A donor off centre in a square quantum well in a magnetic field

An electron between hard walls at z = 0 and 1 has H = ½(p + A)² − 1/r, with r measured from z = 0.25 on the axis, and A = (−y, x), in effective atomic units. In the continuum, enclose E, the lowest level with L_z = 0, measured from ½π² + 1.

Bounds are rounded outwards (lower ones down, upper ones up), with the costs Δ rounded down, and θ and the lowest K up. Percentages come from the printed bounds, and the one after “at most” is rounded up.

With ρ the distance in the plane, 1/r ≤ 1/ρ, and dropping the diamagnetic term gives the two-dimensional level n = 1/2, E ≥ −2 − 1, the last term being B(L_z − 1)/2.

Subband n is sin(nπz). The next six subbands, 2, 3, 4, 5, 6 and 7, cost 3, 8, 15, 24, 35 and 48 times ½π² more than the lowest, or at least Δ = 14.8, 39.4, 74, 118, 172 and 236. Hydrogen's ground state and the diamagnetic inequality give ⟨1/r⟩ ≤ √(2⟨K⟩) for the whole kinetic energy K. The ratio of that bound to K's excess over the threshold falls as K grows. So in the higher subbands it is greatest at their lowest K, about 20.8, where it's √41.6/14.8 ≤ θ = 0.44. So 0.56Δ is left after the attraction. Let V(ρ) be the elements of 1/r from the lowest subband, with V₁ the diagonal one. Keeping that subband alone, the planar well of depth V₁ bounds E from above. Completing a square with each higher subband's remaining cost gives the deeper well W = V₁ + ΣV²/(0.56Δ), which bounds it from below. The table shows three of the V. Its W sums five, unrounded, and charges the rest of the variance to the sixth Δ.
ρ | 1/ρ | V₁ | V to 2 | V to 3 | V to 4 | variance of 1/r | W | 0.67/ρ + 0.34 + 0.5ρ²
0.04 | 25.0 | 6.39 | 4.5 | 1.7 | −0.65 | 33 | 9.12 | 17.1
0.06 | 16.7 | 5.59 | 3.5 | 1.1 | −0.57 | 17 | 7.16 | 11.5
0.09 | 11.1 | 4.78 | 2.5 | 0.55 | −0.45 | 7.9 | 5.59 | 7.79
0.1 | 10.0 | 4.58 | 2.3 | 0.45 | −0.42 | 6.3 | 5.24 | 7.05
0.2 | 5.00 | 3.26 | 1.0 | 0.0012 | −0.18 | 1.2 | 3.39 | 3.71
0.3 | 3.33 | 2.54 | 0.56 | −0.066 | −0.074 | 0.32 | 2.58 | 2.62
0.5 | 2.00 | 1.75 | 0.21 | −0.052 | −0.013 | 0.045 | 1.75 | 1.81
0.7 | 1.43 | 1.32 | 0.094 | −0.030 | −0.0014 | 0.0098 | 1.32 | 1.54
1 | 1.00 | 0.958 | 0.038 | −0.014 | 9.1e-4 | 0.0016 | 0.958 | 1.51
2 | 0.500 | 0.494 | 0.0054 | −0.0022 | 3.4e-4 | 3.4e-5 | 0.494 | 2.68
The last column is proved to exceed W, so E ≥ −1 − 0.34 − 0.67²/(2·0.5²) ≥ −2.24. The mean squared separation along z is 1·(7/48 − 0.5/π²) ≈ 0.0952, so far out V₁ ≈ 1/ρ − 0.0476/ρ³.

Fine staircases put V₁'s level between −1.5932 and −1.5865, so E ≤ −1.5865. All the V² add up to the variance of 1/r in the lowest subband, so W's sum can stop after a few terms, with the remainder charged to the next Δ:
terms | next Δ | lower | gap/binding | seconds
0 | 14.8 | −1.7160 | 8.2% | 0.4
1 | 39.4 | −1.6853 | 6.2% | 0.4
2 | 74 | −1.6783 | 5.8% | 0.5
3 | 118 | −1.6755 | 5.6% | 0.4
5 | 236 | −1.6739 | 5.5% | 0.4
So one subband misses at most 5.6% of the binding energy, which is taken at the upper bound. The staircases' own error is 7.7% of the last gap.

The one-subband state has ⟨ρ⟩ ≈ 0.653 and ⟨V₁⟩ ≈ 1.80, and ⟨V²⟩/Δ is 0.58/14.8 ≈ 0.039 for 2, 0.049/39.4 ≈ 0.0012 for 3, 0.014/74 ≈ 1.9e-4 for 4, 0.065/118 ≈ 5.5e-4 for 5 and 0.058/172 ≈ 3.4e-4 for 6 (uncertified).

Scaling the whole geometry, with each E measured from its own subband:
width | θ | lower | upper | gap/binding
0.3 | 0.13 | −2.1678 | −2.1560 | 0.55%
0.6 | 0.26 | −1.8771 | −1.8441 | 1.8%
0.8 | 0.35 | −1.7561 | −1.7009 | 3.2%
1 | 0.44 | −1.6739 | −1.5865 | 5.5%
1.2 | 0.54 | −1.633 | −1.491 | 9.5%